The order of the low levels of two electrons on three charges 5/4 (line with spacings R and 2R, R = 2.5 bohr)

Two electrons move in the continuum around fixed point charges: X(1), X(2) and X(3) lie on a line in that order, with spacings R and 2R, where R = 2.5. In atomic units Ĥ = h₁ + h₂ + 1/r₁₂, with h = −∇²/2 − (5/4)/r_X(1) − (5/4)/r_X(2) − (5/4)/r_X(3). Energies omit the Coulomb energy among the centres, (25/16)/2.5 + (25/16)/5 + (25/16)/7.5 ≈ 1.146. The point group is C∞v, of whose rotations about the z axis only multiples of 45° are used to sort the states. Levels are numbered 1¹Σ⁺, 2¹Σ⁺, … in each sector. How much of their order can be proved?

Bounds are rounded outwards (lower ones down, upper ones up). Gaps come from the printed numbers.

The states of h below −0.336 are counted by the eigenvalues above 1 of its Birman–Schwinger kernel. Expanding that in 1518 Sturmians, with a bound on the rest, shows that eigenvalue number 27 is at most 0.994, so there are only 26: 10×σ + 5×π + 2×δ + φ. Gaussian orbitals |i⟩ approximate those, and 4×σ + 3×π more allow for correlation. Bounds on their residuals prove h ≥ Σ eᵢ|i⟩⟨i| − 0.336(1 − P), where P projects on all 36. These are the main ones used below, with their radius about the centre of charge, their mean inverse distance from each kind of centre (which shows where they sit) and their e:

orbital | √⟨r²⟩ | ⟨1/r_X(1)⟩ | ⟨1/r_X(2)⟩ | ⟨1/r_X(3)⟩ | e
1σ | 2.37 | 0.74 | 0.97 | 0.17 | −1.6122
2σ | 2.98 | 0.98 | 0.76 | 0.17 | −1.3138
3σ | 4.25 | 0.15 | 0.22 | 1.23 | −1.2038
1π | 3.29 | 0.38 | 0.43 | 0.17 | −0.8010
4σ | 3.3 | 0.25 | 0.42 | 0.34 | −0.7453

Without repulsion a configuration has its bare energy, the sum of its e. A state with an electron outside P is only known to lie above −1.6122 − 0.336 = −1.9482, a ceiling on every bound from these orbitals. Bazley's projection restores part of the repulsion: by Cauchy–Schwarz, 1/r₁₂ is at least the operator that is (Q r₁₂ Q)⁻¹ on a set Q of configurations and 0 elsewhere, so that replacement lowers every level. Here Q holds all 1296 products, and the true Ĥ in the same space gives upper bounds (20 s). Each gap is relative to the level's distance below the one-electron ion at −1.606.

level | leading configuration (uncertified) | its bare energy | lower | upper | gap
1¹Σ⁺ | (1σ)² 79% | −1.6122 − 1.6122 = −3.2244 | −2.696 | −2.670 | 2.4%
1³Σ⁺ | 1σ 3σ 94% | −1.6122 − 1.2038 = −2.8160 | −2.647 | −2.637 | 0.97%
2¹Σ⁺ | 1σ 3σ 87% | −1.6122 − 1.2038 = −2.8160 | −2.644 | −2.632 | 1.2%
2³Σ⁺ | 1σ 2σ 93% | −1.6122 − 1.3138 = −2.9260 | −2.553 | −2.534 | 2.0%
3¹Σ⁺ | 2σ 3σ 92% | −1.3138 − 1.2038 = −2.5176 | −2.352 | −2.340 | 1.6%
3³Σ⁺ | 2σ 3σ 98% | −1.3138 − 1.2038 = −2.5176 | −2.350 | −2.338 | 1.6%
4¹Σ⁺ | 1σ 2σ 74% | −1.6122 − 1.3138 = −2.9260 | −2.285 | −2.237 | 7.6%
5¹Σ⁺ | (2σ)² 51% | −1.3138 − 1.3138 = −2.6276 | −2.103 | −2.066 | 8.0%
4³Σ⁺ | 1σ 4σ 91% | −1.6122 − 0.7453 = −2.3575 | −2.098 | −2.086 | 2.5%
1³Π | 1σ 1π 78% | −1.6122 − 0.8010 = −2.4132 | −2.097 | −2.084 | 2.7%
1¹Π | 1σ 1π 53% | −1.6122 − 0.8010 = −2.4132 | −2.076 | −2.062 | 3.1%

The same calculation puts every other level at −2.061 or above, so exactly 5·1 + 1·2 + 4·3 + 1·6 = 25 states lie lower, counting each level's spin and spatial degeneracy. The proved order is 1¹Σ⁺ < {1³Σ⁺, 2¹Σ⁺} < 2³Σ⁺ < {3¹Σ⁺, 3³Σ⁺} < 4¹Σ⁺ < {5¹Σ⁺, 4³Σ⁺, 1³Π, 1¹Π}, with chains of overlapping enclosures in braces. Within braces, 4³Σ⁺ and 1³Π lie below 1¹Π. Repulsion puts 3³Σ⁺ below 4¹Σ⁺, although 2σ 3σ starts 0.4084 above 1σ 2σ.

Separate Temple–Lehmann bounds with correlated Gaussians narrow 1¹Σ⁺ to [−2.67223, −2.672102], 1³Σ⁺ to [−2.6380118, −2.6379316], 2¹Σ⁺ to [−2.63341, −2.63325] and 1³Π to [−2.08713, −2.08599]. That sharpens the order to 1¹Σ⁺ < 1³Σ⁺ < 2¹Σ⁺ < 2³Σ⁺ < {3¹Σ⁺, 3³Σ⁺} < 4¹Σ⁺ < {5¹Σ⁺, 4³Σ⁺, 1³Π, 1¹Π}. Within braces, 4³Σ⁺ and 1³Π lie below 1¹Π.

Where one configuration makes up at least half of both a triplet and a singlet of the same symmetry, the best of these enclosures test Hund's rule. The means are those of the pure configuration in each spin:

configuration | levels | ⟨r₁₂⟩ | ⟨1/r₁₂⟩ | singlet − triplet | lower level
1σ 3σ | 1³Σ⁺, 2¹Σ⁺ | 5.97, 5.96 | 0.180, 0.187 | [0.0045216, 0.0047618] | triplet
1σ 2σ | 2³Σ⁺, 4¹Σ⁺ | 2.90, 1.73 | 0.389, 0.801 | [0.249, 0.316] | triplet
2σ 3σ | 3³Σ⁺, 3¹Σ⁺ | 6.50, 6.33 | 0.169, 0.190 | [−0.014, 0.010] | undecided
1σ 1π | 1³Π, 1¹Π | 3.23, 2.91 | 0.364, 0.445 | [0.00999, 0.02513] | triplet